⁵⁹Cu in the f7/2–p3/2 shell model with a Gaussian force, spin 5/2

⁵⁹Cu is modelled as nine protons and ten neutrons outside an inert ⁴⁰Ca core, in the finite basis of the orbits 0f7/2 and 1p3/2 at ε = 0 and 2.1 MeV. They interact only through the force v exp(−r₁₂²/(0.8 b)²), for oscillator orbitals of length b, with v = −40, −40, 0 and 0 MeV in triplet-even, singlet-even, triplet-odd and singlet-odd states. Bound E, the lowest of the 170 levels with spin I = 5/2.

After allowing for any numerical error, bounds are rounded outwards (lower ones down, upper ones up). Gaps come from the printed numbers, and each set of other percentages is rounded to sum to 100%, counting any unlisted rest.

Diagonal elements of the interaction V, in MeV:
f7/2–f7/2, J = 0…7: −1.91, −1.08, −0.66, −0.68, −0.33, −0.67, −0.22, −1.55
f7/2–p3/2, J = 2…5: −0.66, −0.76, −0.25, −1.48 (T = 0) and −0.97, −0.11, −0.35, 0 (T = 1)
p3/2–p3/2, J = 0…3: −1.57, −0.97, −0.46, −1.38
Between J = 0 pairs in f7/2, p3/2, V ≈ [−1.91, −0.68; −0.68, −1.57].

Average over all determinants of protons (f7/2)⁸ (p3/2)¹, neutrons (f7/2)⁸ (p3/2)². Pair counts times means of the unrounded V, isospin 0 then 1, are 36·(−1.0732) + 84·(−0.3950) for f7/2–f7/2, 12·(−0.8471) + 36·(−0.2742) for f7/2–p3/2 and 1.25·(−1.2597) + 1.75·(−0.6453) for p3/2–p3/2. With Σε = 6.3, this centroid, taken without regard to spin, is −88.26.

H is the sum over 171 pairs of V + (ε₁ + ε₂)/18, whose lowest eigenvalues, with their (J, T), are at least −2.363 (0, 1), −1.655 (5, 0), −1.549 (7, 0) and −1.510 (3, 0). So E ≥ 171·(−2.363) ≥ −404.08. By Sasaki's bound one pair state holds at most (19 − 1)/2 = 9 pairs, so filling the multiplets gives E ≥ 27·(−2.363) + 99·(−1.655) + 45·(−1.549) ≥ −297.36.

Minimizing ⟨H⟩ over two-body density matrices that obey necessary conditions gives a lower bound. Coupled to good angular momentum, the matrix has 30 entries, with ⟨I²⟩ = 35/4 (which fixes the spin only on average) and ⟨T²⟩ ≥ 3/4. D, Q and G require ⟨O†O⟩ ≥ 0 for O = aa, a†a† and a†a, and T1 and T2 require ⟨O†O + OO†⟩ ≥ 0 for a†a†a† and a†a†a, in blocks labelled by the rank and isospin of O. Where a row's optimum clearly violates a block not yet imposed, one is named.
conditions | blocks, largest size | E ≥ | gap | violated eigenvalue | time
D | 12, 3 | −310.09 | 9077% | G(1, 0): −23 | 20 ms
DQ | 24, 3 | −96.46 | 321% | G(1, 0): −1.2 | 30 ms
DG | 28, 4 | −93.44 | 198% | Q(4, 0): −0.23 | 40 ms
DQG | 40, 4 | −91.42 | 115% | T2(3/2, 1/2): −0.12 | 50 ms
+T1 | 58, 12 | −91.42 | 115% | T2(3/2, 1/2): −0.12 | 0.1 s
+T2 | 79, 34 | −90.67 | 84% | – | 0.4 s
From above, diagonalization (1,161 states, 0.5 s) gives −88.62. So −90.67 ≤ E ≤ −88.62 MeV, with the lower bound from the +T2 row, whose own certificate isn't printed. Gaps to that upper bound are shares of 2.44 MeV, the depth of V's lowest eigenvalue.

In the trial state, the DQG certificate's squares make up its gap of 2.80 MeV (G 79%, Q 21%). Of its 16 G blocks, these matter most. Listed, from unrounded values, are the lowest eigenvalue at the DQ optimum, the MeV lost if the block is dropped, its squares' value in the trial state, and the main transitions in its leading square.
block | eigenvalue | loss | value | transitions
(3, 0) | −1.15 | 0.71 | 1.65 | 86% p3/2→p3/2, 9% p3/2→f7/2, 4% f7/2→f7/2
(2, 0) | −0.29 | 0.042 | 0.14 | 86% p3/2→f7/2, 12% f7/2→p3/2
(7, 0) | −0.06 | 0.024 | 0.22 | 100% f7/2→f7/2
(5, 0) | −0.29 | 0.021 | 0.15 | 90% p3/2→f7/2, 8% f7/2→p3/2
(2, 1) | 0.03 | 0.012 | 0.02 | 88% p3/2→f7/2, 9% f7/2→f7/2

The orbits' occupations (uncertified), and the number of pairs in the fullest J = 0 isotriplet:
optimum | f7/2 | p3/2 | pairs
DQ | 14.07 | 4.93 | 8.66
DQG | 15.18 | 3.82 | 3.57
+T1 | 15.18 | 3.82 | 3.57
+T2 | 15.44 | 3.56 | 3.14
diagonalization | 15.47 | 3.53 | 2.85

With ⟨H⟩ ≤ −88.62 added, the last rung proves that the lowest state has, on average, 13.38 to 16.00 nucleons in f7/2 and 2.99 to 5.62 in p3/2.